Closed-form bounds for a C₂₂H₁₆ non-Kekulé diradical with four hexagons in the Hubbard model

The molecule is C₂₂H₁₆, with the SMILES C=Cc1cccc([CH]c2cc3c4c(cccc4c2)C=C[CH]3)c1. Its 22 carbons, numbered in that order, have one π orbital each, and the 25 bonds are 1–2–…–18, 19–20–21, 3–22, 7–22, 9–18, 11–21, 12–17 and 13–19. The Hamiltonian is H = −t Σ hᵢⱼ + U Σ nᵢ↑nᵢ↓, where hᵢⱼ = Σσ (c†ᵢσ cⱼσ + h.c.) hops along a bond. Here t = 1 and U = 8, so energies are in units of t.

We bracket E₀, the lowest energy of this finite lattice model with 22 π electrons, from the bond graph and its spectrum. Working figures are rounded, while bounds come from interval arithmetic.

Bounds are rounded outwards (lower ones down, upper ones up), and working figures to the nearest. Gaps and percentages come from the printed bounds.

The graph is bipartite, with the 12 atoms 2, 4, 6, 8, 10, 12, 14, 16, 18, 19, 21 and 22 on one sublattice and 10 on the other, so by Lieb's theorem the ground state has spin 1. Its adjacency matrix A has two zero eigenvalues, and the others are ±x, where y = x² solves y¹⁰ − 25y⁹ + 265y⁸ − … + 534 = 0. So x = 2.47788, 2.22964, 1.87911, 1.73205, 1.52557, 1.25770, 1 (three times) and 0.66978. Dropping the repulsion gives E₀ ≥ −2Σx ≥ −29.544.

At half filling the repulsion equals 4Σ(nᵢ − 1)². Give each atom all of its repulsion and half of each hop. Its d neighbours act as one orbital with hopping √d/2, so that star's lowest energy is 2 − √(4 + d). With one of degree 1, 14 of degree 2 and seven of degree 3, E₀ ≥ −0.2361 − 14×0.4495 − 7×0.6458 = −11.0497.

Langer and Mattis's bound splits H − 44 by spin, into two copies of Tσ + 2Σsᵢ(nᵢσ − ½), where Tσ is one spin's hopping and sᵢ = 2nᵢ,−σ − 1 = ±1 is conserved. With s the diagonal matrix of those signs, each is at least −½tr√(A² + 4 − 2(As + sA)). Changing sign on one sublattice reverses only the last term, so by concavity it can be dropped:
E₀ ≥ 44 − tr√(A² + 4) ≈ 44 − 2(3.18432 + 2.99521 + 2.74428 + 2.64575 + 2.51543 + 2.36259 + 3×2.23607 + 2.10917) − 2×2 = −10.52992, and the certified bound is E₀ ≥ −10.530.

For upper bounds, let the two spins fill the negative levels of −A with opposite staggered potentials ±Δ. At Δ = 3.7, with ω = √(x² + Δ²), each eigenvalue ±x contributes −x²/ω to the hopping energy and Δ/ω to the total staggered moment.

x | eigenvalues | ω | x²/ω | Δ/ω
2.47788 | 2 | 4.4531 | 1.3788 | 0.8309
2.22964 | 2 | 4.3199 | 1.1508 | 0.8565
1.87911 | 2 | 4.1498 | 0.8509 | 0.8916
1.73205 | 2 | 4.0853 | 0.7343 | 0.9057
1.52557 | 2 | 4.0022 | 0.5815 | 0.9245
1.25770 | 2 | 3.9079 | 0.4048 | 0.9468
1.00000 | 6 | 3.8328 | 0.2609 | 0.9654
0.66978 | 2 | 3.7601 | 0.1193 | 0.9840
0.00000 | 2 | 3.7000 | 0.0000 | 1.0000

The hopping energy is −12.0062, and the moment per atom is m = 0.93056. Each atom's double occupancy is (1 − mᵢ²)/4, and uneven moments only lower the total, so this spin-density wave's repulsion is at most 44(1 − m²) ≈ 5.8986, and E₀ ≤ −6.107. A self-consistent unrestricted determinant reaches −6.117, with |n↑ − n↓| = 0.97 (1), 0.94 (2, 4, 5, 6, 8, 10, 14, 15, 16, 18, 19, 20, 21, 22) and 0.91 (3, 7, 9, 11, 12, 13, 17) on the atoms in brackets.

A product of singlets puts the six-electron ground state on the hexagons {3, 4, 5, 6, 7, 22} and {9, 10, 11, 12, 17, 18} (at most −2.0481 each) and the two-electron one on 1–2, 13–19, 15–16 and 20–21 (4 − √20 = −0.4721 each), and leaves one electron on each of atoms 8 and 14. The other nine bonds average to zero, so E₀ ≤ −5.984.

With the unrestricted determinant, −10.530 ≤ E₀ ≤ −6.117, a gap of 72% of that state's binding energy from separate atoms. The ground state is also a trial state at any other U′, with energy E₀ + (U′ − 8)D, where D = Σ⟨nᵢ↑nᵢ↓⟩. Langer and Mattis's bound is −18.544 at U′ = 3 and −3.696 at U′ = 26.5, so (−3.696 + 6.117)/18.5 ≤ D ≤ (−6.117 + 18.544)/5. The mean double occupancy D/22 therefore lies between 0.005 and 0.113.